Casimir inequalities for the spin-(½, ½, 1, ½, ½) Heisenberg kagome strip

Each cell n ∈ ℤ has spins aₙ, bₙ, cₙ, dₙ and fₙ of lengths ½, ½, 1, ½ and ½ (ħ = 1), and

H = Σₙ [4 (aₙ·cₙ + bₙ·cₙ + cₙ·dₙ + cₙ·fₙ + aₙ·dₙ + bₙ·fₙ) − dₙ·aₙ₊₁ − fₙ·bₙ₊₁].

Bound the ground-state energy per cell, e, in exact rationals by adding angular momenta.

Bounds and percentage ranges are rounded outwards (lower ends down, upper ends up), but a fraction's decimal after ≈ is rounded to the nearest. The gap and percentages come from the printed bounds.

Averaged over n, let x = ⟨aₙ·cₙ + bₙ·cₙ + cₙ·dₙ + cₙ·fₙ⟩/4, y = ⟨aₙ·dₙ + bₙ·fₙ⟩/2 and z = ⟨dₙ·aₙ₊₁ + fₙ·bₙ₊₁⟩/2, so that e = 16x + 8y − 2z. A block here is two groups of spins, with one coupling inside each and one between them. The pairs in a group of total length A add up to [A(A + 1) − Σs(s + 1)]/2, and groups of lengths A ≥ B have a scalar product in [−B(A + 1), AB]. A block's lowest level, averaged over its images under the lattice's symmetries, is a linear inequality on the means, and a linear program combines these.

Single bonds give x ≥ −1, y ≥ −3/4 and z ≤ 1/4, so e ≥ −16 − 6 − 1/2 = −45/2 = −22.5.

Blocks of three spins:
- With a₁ + d₁ of length 0 or 1, c₁·(a₁ + d₁) + 2 a₁·d₁ is at least 0 − 3/2 = −3/2 or −2 + 1/2 = −3/2, so x + y ≥ −3/4 (the last optimum had −7/4).
Then e = 8x + 8(x + y) − 2z ≥ −8 − 6 − 1/2 = −29/2 = −14.5. An optimal point is x = −1, y = 1/4, z = 1/4.

Blocks of four spins:
- c₁·(a₁ + b₁ + d₁) ≥ −1×(3/2 + 1), so x ≥ −5/6 (was −1).
Then e = 8x + 8(x + y) − 2z ≥ −20/3 − 6 − 1/2 = −79/6 ≈ −13.1667. An optimal point is x = −5/6, y = 1/12, z = 1/4.

Blocks of five spins:
- c₁·(a₁ + b₁ + d₁ + f₁) ≥ −1×(2 + 1), so x ≥ −3/4 (was −5/6).
Then e = 8x + 8(x + y) − 2z ≥ −6 − 6 − 1/2 = −25/2 = −12.5. An optimal point is x = −3/4, y = 0, z = 1/4. Such blocks of six gain nothing in x, y and z alone.

Bring in the uncoupled p = ⟨aₙ·bₙ + dₙ·fₙ⟩/2 and q = ⟨aₙ·fₙ + bₙ·dₙ⟩/2, which must cancel in the end:
- With a₁ + b₁ + d₁ + f₁ of length 0, 1 or 2, 2 c₁·(a₁ + b₁ + d₁ + f₁) + a₁·b₁ + a₁·d₁ + a₁·f₁ + b₁·d₁ + b₁·f₁ + d₁·f₁ is at least 0 − 3/2 = −3/2, −4 − 1/2 = −9/2 or −6 + 3/2 = −9/2, so 4x + y + p + q ≥ −9/4.
- With a₁ + d₁ of length 0 or 1, −2 b₁·(a₁ + d₁) + a₁·d₁ is at least 0 − 3/4 = −3/4 or −1 + 1/4 = −3/4, so y − 2p − 2q ≥ −3/4.
Then e = (16/5)(x + y) + (16/5)(4x + y + p + q) + (8/5)(y − 2p − 2q) − 2z ≥ −12/5 − 36/5 − 6/5 − 1/2 = −113/10 = −11.3. An optimal point is x = −3/5, y = −3/20, z = 1/4, p = 1/20, q = 1/4.

All two-group blocks of up to six among seven consecutive spins (ordered a₁, b₁, c₁, d₁, f₁, a₂, …), with 12 unknowns, stay at −113/10. The uncoupled p and q were picked with hindsight, by trying subsets of the means in this program's certificate.

From above, take products of blocks in which two groups at full length are coupled to their least total spin. The projection theorem gives the moments, and a bond between blocks has their product. Periods of 1 and 2 cells were searched.
- Single spins, repeated every cell: point a₁, b₁, d₁, f₁ up and c₁ down. Then x = −1/2, y = 1/4 and z = 1/4, so e ≤ −13/2 = −6.5.
- Pairs, repeated every two cells: couple a₁ with d₁ to a singlet, so that ⟨a₁·d₁⟩ = −3/4; likewise a₂ with d₂; couple c₁ with b₁ to total spin ½, pointing up, so that ⟨b₁·c₁⟩ = −1, ⟨cᶻ₁⟩ = 2/3 and ⟨bᶻ₁⟩ = −1/6; likewise c₂ with f₂, pointing up; point f₁, b₂ down. Then x = (−2×1 − 2×1/3 + 4×0)/8 = −1/3, y = (−2×3/4 + 2×1/12)/4 = −1/3 and z = (2×0 + 1/4 + 1/36)/4 = 5/72, so e ≤ −293/36 ≈ −8.1389.
- Up to five spins, repeated every cell: couple a₁ + b₁ + d₁ + f₁ (spin 2) with c₁ to total spin 1, pointing up, so that, for example, ⟨a₁·c₁⟩ = −3/4, ⟨aᶻ₁⟩ = 3/8 and ⟨cᶻ₁⟩ = −1/2. Then x = −3/4, y = 1/4 and z = 9/64, so e ≤ −329/32 ≈ −10.2813.

Numerically, locally translation-invariant density matrices on 10 spins certify e ≥ −10.314 (0.9 s for the best cluster tried), and a matrix-product state of bond dimension 32 certifies e ≤ −10.302 (1 s). The gap between the rational bounds −113/10 and −329/32 is 1.02, about 9.9% of |e| ≈ 10.302. By the numerical bounds, the rational lower bound's own error is 96 to 98% of that gap.

The matrix-product state has x = −0.7486, y = 0.2496, z = 0.1610, p = 0.2499 and q = 0.2497 (uncertified). Its excess over −113/10 is the sum of each inequality's slack times its multiplier:

inequality | slack | multiplier | product
x + y ≥ −3/4 | 0.2510 | 16/5 | 0.8032
4x + y + p + q ≥ −9/4 | 0.0048 | 16/5 | 0.0154
y − 2p − 2q ≥ −3/4 | 0.0004 | 8/5 | 0.0006
z ≤ 1/4 | 0.0890 | 2 | 0.1780

These products, from the rounded means, add up to 0.9972.